Building a superpotential for the attractive Hellmann potential in two dimensions, one function at a time

In the continuum in two dimensions, H = −½∇² + V(r) in atomic units, with V(r) = −(1 + e^(−r))/r. Bound the lowest level E with m = 0 and with |m| = 2 by factorizing H. Errors are relative to the binding energy.

Bounds are rounded outwards (lower ones down, upper ones up). Errors come from the printed numbers, unless stated otherwise; those marked "under" are worst cases, rounded up.

For m = 0 and any φ(r), let A = d/dr − 1/(2r) + φ. On reduced radial functions H = ½A†A + L, where L = V + ½(φ′ + φ/r − φ²), so E ≥ inf L (Barta), as A†A ≥ 0. If the solution of Au = 0 has a finite norm and energy, it gives the upper bound ⟨L⟩. Maximizing inf L is a convex problem. Of 27 candidate terms, each step adds the one that does best and can be rounded and proved in interval arithmetic, with near ties going to the shorter formula. A few of the others, picked by rank, are compared with it, using unrounded and uncertified optima. The tables give each step's bounds, L at a few radii, and the time to round and prove the lower bound. Errors are measured from the middle of the node count's interval.

1. Alone, a constant leaves an error of 12%. Using 1/(1 + r) instead would make it 2.0 times as large, and using e^(−r) instead would make it 2.2 times as large. With φ = 4, L = 1/r − 8 − e^(−r)/r ≥ −8, tightest at r = ∞. Here u = √r exp(−4r).
2. Adding 1/(1 + r) removes 95% of the error. That gain would be 99% as large with e^(−r), under 1% with r/(1 + r²) and under 1% with 1/r. With φ = 3.78 + 0.234/(1 + r), L = 0.89/r − 7.1442 + 0.117/(r(1 + r)) − 0.88452/(1 + r) − 0.144378/(1 + r)² − e^(−r)/r ≥ −7.154, tightest at r ≈ 0.11. Here u = √r (1 + r)^(−0.234) exp(−3.78r).
3. Adding e^(−2r) removes 96% of the error. That gain would be 99% as large with r e^(−r), 88% with r e^(−4r²) and under 1% with 1/√r. With φ = 3.65 + 0.576/(1 + r) − 0.2251e^(−2r), L = 0.825/r − 6.66125 + 0.288/(r(1 + r)) − 2.1024/(1 + r) − 0.453888/(1 + r)² − e^(−r)/r − 0.11255e^(−2r)/r + 1.046715e^(−2r) + 0.1296576e^(−2r)/(1 + r) − 0.025335005e^(−4r) ≥ −7.1133, tightest at r ≈ 0.069 and 0.44.
4. Adding e^(−5r) removes 99.6% of the error. That gain would be 93% as large with 1/(0.5 + r). With φ = 3.7594 + 0.33947/(1 + r) − 0.088813e^(−2r) − 0.0100569e^(−5r), φ′ = −0.33947/(1 + r)² + 0.177626e^(−2r) + 0.0502845e^(−5r) and L ≥ −7.1115515, tightest at r ≈ 0.014 and 0.15.

A validated node count gives −7.11154466 < E < −7.11154464.
step | lower | error | upper | error | L(0.01) | L(0.086) | L(0.21) | L(0.43) | L(0.9) | time
1 | −8 | 12% | −7.11111 | 0.0061% | −7.00 | −7.04 | −7.10 | −7.19 | −7.34 | 6 ms
2 | −7.154 | 0.60% | −7.111499 | 0.00064% | −6.582 | −7.149 | −7.135 | −7.086 | −7.044 | 40 ms
3 | −7.1133 | 0.025% | −7.11154378 | 0.000012% | −7.0826 | −7.1131 | −7.1117 | −7.1133 | −7.0972 | 90 ms
4 | −7.1115515 | 0.000096% | −7.111544649 | under 2×10⁻⁷% | −7.1115512 | −7.1115501 | −7.1115499 | −7.1115485 | −7.111363 | 0.2 s

Refitting without one term multiplies the final unrounded error by 6700 (a constant), 7500 (1/(1 + r)), 1300 (e^(−2r)) and 260 (e^(−5r)). At step 3 the dual optimum (uncertified), the lowest-energy distribution that these terms can't rule out, puts probabilities 0.494 and 0.506 at r ≈ 0.0727 and 0.438. Its ⟨r⟩ ≈ 0.258 and ⟨V⟩ ≈ −15.0 compare with the true 0.252 and −15.0.

For |m| = 2, L = V + ½(φ′ + 5φ/r − φ²).

1. Alone, 1/(10 + r) leaves an error of 20%. Using 1/√r instead would make it about the same, and using e^(−0.1r) instead would make it 1.2 times as large. With φ = 8/(10 + r), L = −1/r + 20/(r(10 + r)) − 36/(10 + r)² − e^(−r)/r ≥ −0.0999, tightest at r ≈ 6.5. Here u = r^(5/2) (10 + r)⁻⁸.
2. Adding r e^(−0.04r²) removes 75% of the error. That gain would be 88% as large with r/(4 + r²). With φ = 8/(10 + r) − 0.043r e^(−0.04r²), L = −1/r − 0.129e^(−0.04r²) + 0.00172r²e^(−0.04r²) + 20/(r(10 + r)) − 0.0009245r²e^(−0.08r²) + 0.344r e^(−0.04r²)/(10 + r) − 36/(10 + r)² − e^(−r)/r ≥ −0.0876, tightest at r ≈ 4.5 and 8.5. Here u = r^(5/2) (10 + r)⁻⁸ exp(−0.5375e^(−0.04r²)).
3. Adding r/(4 + r²) removes 50% of the error. That gain would be 79% as large with r e^(−0.5r). With φ = 9.1/(10 + r) − 0.027r e^(−0.04r²) − 0.72r/(4 + r²), φ′ = −9.1/(10 + r)² + 0.00108(2r² − 25)e^(−0.04r²) + 0.72(2 + r)(r − 2)/(4 + r²)² and L ≥ −0.0855, tightest at r ≈ 8.0.

A validated node count gives −0.083413 < E < −0.083412.
step | lower | error | upper | error | L(2) | L(4.1) | L(6.6) | L(10) | L(20) | time
1 | −0.0999 | 20% | −0.0791 | 5.2% | 0.0157 | −0.0831 | −0.0998 | −0.0900 | −0.0567 | 10 ms
2 | −0.0876 | 5.0% | −0.08252 | 1.1% | −0.0422 | −0.0871 | −0.0866 | −0.0861 | −0.0567 | 40 ms
3 | −0.0855 | 2.5% | −0.08252 | 1.1% | −0.0834 | −0.0851 | −0.0851 | −0.0838 | −0.0565 | 80 ms

At step 3 the dual optimum (uncertified), the lowest-energy distribution that these terms can't rule out, puts probabilities 0.003, 0.229 and 0.768 at r ≈ 2.61, 3.19 and 7.88. Its ⟨r⟩ ≈ 6.79 and ⟨V⟩ ≈ −0.173 compare with the true 7.04 and −0.177.

These factorizations alone put the excitation energy between 7.0260 and 7.0291.